Temple's bound by hand for the lowest S level of charges −2, −1, +5 with masses 1, 1, ∞

Particles 1, 2 and 3 have charges −2, −1, +5 and masses 1, 1, ∞, and move in continuous space. With ħ = 1,
H = p₁²/2 + p₂²/2 − 10/r₁ − 5/r₂ + 2/r₁₂,
where r₁ and r₂ are measured from particle 3.
The S sector has L = 0 and even parity. Its continuum starts at E∞ = −50, the 1s energy of the pair (1, 3). Enclose its lowest level E₁ with a single exponential, relative to the binding energy B = E∞ − E₁.

Bounds are rounded outwards (lower ones down, upper ones up). Gaps and the final percentages come from the printed numbers.

The next level. Removing the positive term 2/r₁₂ lowers the first levels to −62.5 (1s1s), −53.125 (1s2s) and −51.388… (1s3s). On 1s1s and 1s2s, r₁₂ has the matrix D ≈ [0.34259, −0.10380; −0.10380, 1.2116], and by Cauchy–Schwarz 1/r₁₂ is at least the operator that is D⁻¹ on them and 0 elsewhere (Bazley's projection). Adding 2D⁻¹ to their energies gives [−56.507, 0.513; 0.513, −51.430], with eigenvalues −56.558 and −51.379. 1s3s and the higher states stay put, so, rounding down, E₂ ≥ −51.39. With no level in between, (H − E₁)(H + 51.39) ≥ 0, which is Temple's E₁ ≥ ⟨H⟩ − σ²/(−51.39 − ⟨H⟩) for a state with ⟨H⟩ < −51.39 and variance σ².

An uncorrelated function. Take φ = exp(−10r₁ − r₂), with θᵢ the angle at particle i:
Hφ/φ = −50.5 − 4/r₂ + 2/r₁₂.
Here ⟨1/r₂⟩ = 1 and ⟨1/r₁₂⟩ = 1310/1331, so ⟨H⟩ ≈ −50.50000 − 4.00000 + 1.96844 = −52.53156, which rounds up to −52.5315. Also ⟨1/r₁₂²⟩ = 20200/9801 − (80000/970299) ln(10) ≈ 1.8712, ⟨1/r₂²⟩ = 2 and ⟨1/(r₂r₁₂)⟩ = 210/121. The covariances of 1/r₂ and 1/r₁₂ are
[1.000, 0.7513; 0.7513, 0.9025].
Weighted by the coefficients in Hφ/φ, the diagonal gives 16.000 + 3.610 and the cross terms −12.021, so σ² ≈ 7.589. Subtracting 7.589/1.1415 gives −59.18 ≤ E₁ ≤ −52.5315.

A correlated function. Take φ = exp(−10r₁ − 4.6r₂ + 0.5r₁₂):
Hφ/φ = −60.83 − 0.4/r₂ + 1/r₁₂ + 5 cos θ₁ + 2.3 cos θ₂.
Here ⟨1/r₂⟩ ≈ 4.1729, ⟨1/r₁₂⟩ ≈ 3.4297, ⟨cos θ₁⟩ ≈ 0.39297 and ⟨cos θ₂⟩ ≈ 0.85428, so ⟨H⟩ ≈ −60.8300 − 1.6692 + 3.4297 + 1.9649 + 1.9648 = −55.1398, which rounds up to −55.139. The covariances of 1/r₂, 1/r₁₂, cos θ₁ and cos θ₂ are
[17.95, 5.899, 0.5899, −0.5329; 5.899, 8.714, −0.1525, −0.3314; 0.5899, −0.1525, 0.2829, −0.03314; −0.5329, −0.3314, −0.03314, 0.07112].
Weighted by the coefficients in Hφ/φ, the diagonal gives 2.87 + 8.71 + 7.07 + 0.38 and the cross terms −9.91, so σ² ≈ 9.12. Subtracting 9.12/3.749 gives −57.58 ≤ E₁ ≤ −55.139.

For scale, a separate calculation with 91 Hylleraas terms gives −55.32292 ≤ E₁ ≤ −55.32256, whose upper end gives B ≈ 5.32. These are several choices of exp(−αr₁ − βr₂ + γr₁₂), some tuned on a coarse grid:
choice | α, β, γ | E₁ ≤ | σ² | E₁ ≥ | gap/B
hydrogenic | 10, 5, 0 | −54.35 | 49.4 | −71.1 | 3.1
tuned for ⟨H⟩ at γ = 0 | 9.8, 3.6, 0 | −55.19 | 30.3 | −63.17 | 1.5
tuned for Temple at γ = 0 | 10, 1, 0 | −52.5315 | 7.589 | −59.18 | 1.2
tuned for ⟨H⟩ | 10, 4, 0.4 | −55.26 | 11.6 | −58.26 | 0.56
tuned for Temple | 10, 4.6, 0.5 | −55.139 | 9.12 | −57.58 | 0.46
exact cusps | 10, 5, 1 | −54.925 | 25.78 | −62.22 | 1.4

One more term, ψ = (1 + t f) exp(−10r₁ − 4.6r₂ + 0.5r₁₂), with t chosen for the lower bound:
f | t | E₁ ≤ | σ² | E₁ ≥ | gap/B
r₁₂² | −0.17 | −55.08 | 8.07 | −57.27 | 0.41
r₁r₂ cos θ₃ | 0.58 | −55.16 | 6.712 | −56.95 | 0.34
r₂² | 1 | −55.26 | 7.49 | −57.20 | 0.36
The table leaves out f = r₁₂, (r₁ − r₂)², r₁r₂, r₁, r₂ and (r₁₂ − r₂), each of which removes under 3% of the lower bound's error. For f = r₁r₂ cos θ₃, in Lehmann's form, E₁ ≥ −51.39 + ‖(H + 51.39)ψ‖²/⟨ψ|H + 51.39|ψ⟩ ≈ −51.39 − (23.19 − 7.769t + 6.591t²)/(3.750 + 0.07857t − 0.09587t²), which at t = 0.58 is at least −56.95.

Measured from −55.32256, that function's upper bound is 3.1% of B higher and its lower bound 31% lower, against 130% without repulsion. Bazley's small matrix itself gives E₁ ≥ −56.56, which is 23% lower, and so beats every Temple bound from these one- and two-term functions.